Bounds on the magnetization curve of the spin-1 Heisenberg antiferromagnet on the trillium lattice

Spins 1 sit on the infinite trillium lattice (a chiral cubic net with three triangles at each site). Its 3D cell has four sites (A1 to A4), and A2(0,0,−1) is A2 shifted by (0,0,−1) cells. Each cell's twelve bonds are equivalent, with J = 1: A1–A2, A1–A2(0,0,−1), A1–A3, A1–A3(0,1,0), A1–A4, A1–A4(1,0,0), A2–A3, A2–A3(1,0,0), A2–A4(1,0,1), A2–A4(1,−1,1), A3–A4(0,−1,0), A3–A4(0,−1,1).
H = Σ J Sᵢ·Sⱼ − h Σ Sᶻᵢ counts each bond once, with ħ = 1. Bound the ground-state energy per site e at every h ≥ 0, and the field h* at which all spins become polarized.

Decimal bounds and ranges are rounded outwards (lower ends down, upper ends up). Gaps come from the rounded bounds.

Let c be the mean of ⟨S·S⟩ over the bonds, and m that of ⟨Sᶻ⟩. Then e = 3c − hm. A piece with total spin T has Tᶻ ≤ T, so any rising line under its levels, plotted against T, is an operator inequality in Tᶻ. Averaged over the piece's symmetry copies, it holds for these means in any state. S₁, S₂, … are a piece's spins as listed, and a sum of spins shares its letter with its quantum number.

The bond A1–A2 has levels −2, −1, 1 at T = 0, 1, 2, so c ≥ max[−2, 2m − 2, 4m − 3].
(a) On the triangle {A1, A2, A3}, T = S₁+S₂+S₃ gives S₁·S₂ + S₁·S₃ + S₂·S₃ = (1/2)T(T+1) − 3. Its lowest level for each T is −3, −2, 0, 3 at T = 0, 1, 2, 3, and Tᶻ averages to 3m. So
  3c ≥ max[−3, 3m − 3, 6m − 4, 9m − 6].

Minimizing e under these, with c ≤ 1 and |m| ≤ 1, gives a broken line:
h | optimal c | optimal m | e ≥
0 to 3 | −1 | 0 | −3
3 to 6 | −2/3 | 1/3 | −2 − (1/3)h
6 to 9 | 0 | 2/3 | −(2/3)h
above 9 | 1 | 1 | 3 − h
As e is concave in h, and its slope is at least −1, only the corners need proof, each by a positive combination of the inequalities:
  h = 0: e = 3c ≥ −3
  h = 3: e = 3(c − m) ≥ −3
  h = 6: e = 3(c − 2m) ≥ −4
  h = 9: e = 3(c − 3m) ≥ −6

Trial states give upper bounds. In the cone state the spins have azimuth 0° at A1, 120° at A2, 240° at A3, 120° at A4, advancing by 0°, 0° and 240° per cell along the axes, and one polar angle θ. So e ≤ −(3/2) sin²θ + 3 cos²θ − h cos θ, which is least at cos θ = (1/9)h, up to 1.
State 1 has all spins up: c = 1 and m = 1, so e ≤ 3 − h.

The pieces are added one at a time below. Gaps are relative to 1.500, the size of the trial energy at h = 0. The last column is what the inequalities allow once e is at most the trial energy, before that is rounded.
h | e ≥ from bonds | with (a) | e ≤ | gap | m over its saturated value
0 | −6.000 | −3.000 | −1.500 (cone) | 100% | ≤ 0.42
2 | −6.000 | −3.000 | −1.722 (cone) | 85% | ≤ 0.57
4 | −6.000 | −3.334 | −2.388 (cone) | 63% | ≤ 0.73
6 | −6.000 | −4.000 | −3.500 (cone) | 33% | 0.16 to 0.84
8 | −7.000 | −5.334 | −5.055 (cone) | 19% | 0.52 to 0.95

Above h = 9 the lower bound equals the polarized state's energy, so h* ≤ 9. The cone is lower than that state up to h = 9. So h* = 9 exactly.